Bound states of a network with six attractive vertices and one lead

The wires are CD, FG, GI of length 1; AB, DF, GJ, JM of length 2; BC, BE, CE, DH, GH, JK, KL of length 3. A half-infinite lead starts at J. A continuous ψ has the energy ∫ψ′² + Σαψ(vertex)², with α = −3/2 at B, F and G; α = −1 at H and K; α = −1/2 at E; α = 0 at A, C, D, I, J, L and M. Count the levels λ = −κ² below the continuum, and bound them.

Bounds on λ and κ are rounded outwards (lower ones down, upper ones up), and for the supersolution κ coth κℓ is rounded down and κ/sinh κℓ up. Percentages and factors come from the printed bounds, and are rounded up.

For given vertex values, named after the vertices, the least energy is approached with ψ linear on the wires and nearly constant on the leads:

A²/2 − B²/3 + 5C²/3 + 11D²/6 + E²/6 + 4G²/3 − H²/3 + I² + 4J²/3 − K²/3 + L²/3 + M²/2 − AB − 2BC/3 − 2BE/3 − 2CD − 2CE/3 − DF − 2DH/3 − 2FG − 2GH/3 − 2GI − GJ − 2JK/3 − JM − 2KL/3
= (1/2)(A − B)² + (I − G)² + (1/3)(L − K)² − (2/3)(K + J/2)² + (1/2)(M − J)² + (J − G/2)² − (5/6)(B + 2C/5 + 2E/5)² + (3/10)(E − 2C/3)² + (5/3)(C − 3D/5)² + (37/30)(D − 15F/37 − 10H/37)² − (15/74)(F + 74G/15 + 2H/3)² + (301/60)(G + 20H/301)² − (107/301)H².

With four negative squares, there are exactly four negative levels.

Cutting every wire at its midpoint lowers all levels, and forcing ψ = 0 at a vertex's neighbours raises the lowest. Either way, each attractive vertex is left at the centre of a star, whose κ solves one equation.

vertex | cut star | pinned star
B | κ[tanh(κ) + 2 tanh(3κ/2)] = 3/2, κ ≤ 0.695 | κ[coth(2κ) + 2 coth(3κ)] = 3/2, κ ≥ 0.365
E | κ[2 tanh(3κ/2)] = 1/2, κ ≤ 0.436 | unbound: Σ1/ℓ = 2/3 ≥ 1/2
F | κ[tanh(κ/2) + tanh(κ)] = 3/2, κ ≤ 1.133 | unbound: Σ1/ℓ = 3/2 ≥ 3/2
G | κ[2 tanh(κ/2) + tanh(κ) + tanh(3κ/2)] = 3/2, κ ≤ 0.717 | unbound: Σ1/ℓ = 17/6 ≥ 3/2
H, K | κ[2 tanh(3κ/2)] = 1, κ ≤ 0.661 | κ[2 coth(3κ)] = 1, κ ≥ 0.429

So −1.29 ≤ λ₁ ≤ −0.184.

For given vertex values, the least energy plus κ²∫ψ² is a quadratic form. Its matrix Q has the diagonal α + κ×(leads) + Σκ coth κℓ and the off-diagonals −κ/sinh κℓ. At κ = 0.78, (κ coth κℓ, κ/sinh κℓ) is (1.195, 0.906) for ℓ = 1; (0.852, 0.343) for ℓ = 2; (0.794, 0.152) for ℓ = 3. Rounded down and applied to (1, 2, 3, 8, 1, 50, 27, 10, 21, 4, 2, 1, 2), Q gives

A: 0.852×1 − 0.343×2 = 0.166
B: 0.940×2 − 0.343×1 − 0.152×(3 + 1) = 0.929
C: 2.783×3 − 0.152×(2 + 1) − 0.906×8 = 0.645
D: 2.841×8 − 0.906×3 − 0.343×50 − 0.152×10 = 1.34
E: 1.088×1 − 0.152×(2 + 3) = 0.328
F: 0.547×50 − 0.343×8 − 0.906×27 = 0.144
G: 2.536×27 − 0.906×(50 + 21) − 0.152×10 − 0.343×4 = 1.254
H: 0.588×10 − 0.152×(8 + 27) = 0.56
I: 1.195×21 − 0.906×27 = 0.633
J: 3.278×4 − 0.343×(27 + 2) − 0.152×2 = 2.861
K: 0.588×2 − 0.152×(4 + 1) = 0.416
L: 0.794×1 − 0.152×2 = 0.49
M: 0.852×2 − 0.343×4 = 0.332

Such a positive vector with no negative row (a supersolution) makes Q positive semidefinite, so λ₁ ≥ −0.6084. In general Q has one negative pivot for each level below −κ². Take the pivots from A to M.

At κ = 0.769 they are 0.843, 0.770, 2.73, 2.52, 1.02, 0.485, 0.809, 0.512, 0.078, 0.787, 0.538, 0.740, 0.682, and at 0.768 the negative one is M's −0.075, so −0.5914 ≤ λ₁ ≤ −0.5898.
At κ = 0.548 they are 0.686, 0.119, 1.87, 1.89, 0.010, −0.274, 5.27, 0.220, 0.829, 2.44, 0.161, 0.290, 0.599, and at 0.547 the negative ones are E's −0.015 and I's −1.9, so −0.3004 ≤ λ₂ ≤ −0.2992.
At κ = 0.511 they are 0.663, 0.016, −1.20, 3.08, 5.51, 0.162, −3.78, 0.152, 1.22, 2.42, 0.10, 0.024, 0.212, and at 0.51 the negative ones are C's −1.9, G's −3.8 and M's −0.13, so −0.2612 ≤ λ₃ ≤ −0.2601.
At κ = 0.425 they are 0.615, −0.212, 2.37, 1.77, 0.805, 0.063, −13.2, 0.0090, 0.193, 1.16, −0.063, 1.54, 0.494, and at 0.424 the negative ones are B's −0.21, G's −13, J's −34 and K's −0.0054, so −0.18063 ≤ λ₄ ≤ −0.17977.

Against those upper bounds, κ² of the deepest cut stars overstates the binding energies by at most a factor of 2.2, 72%, 86% and a factor of 2.5, and the supersolution, with κ set just above the numerical ground state's, overstates the first by at most 3.2%.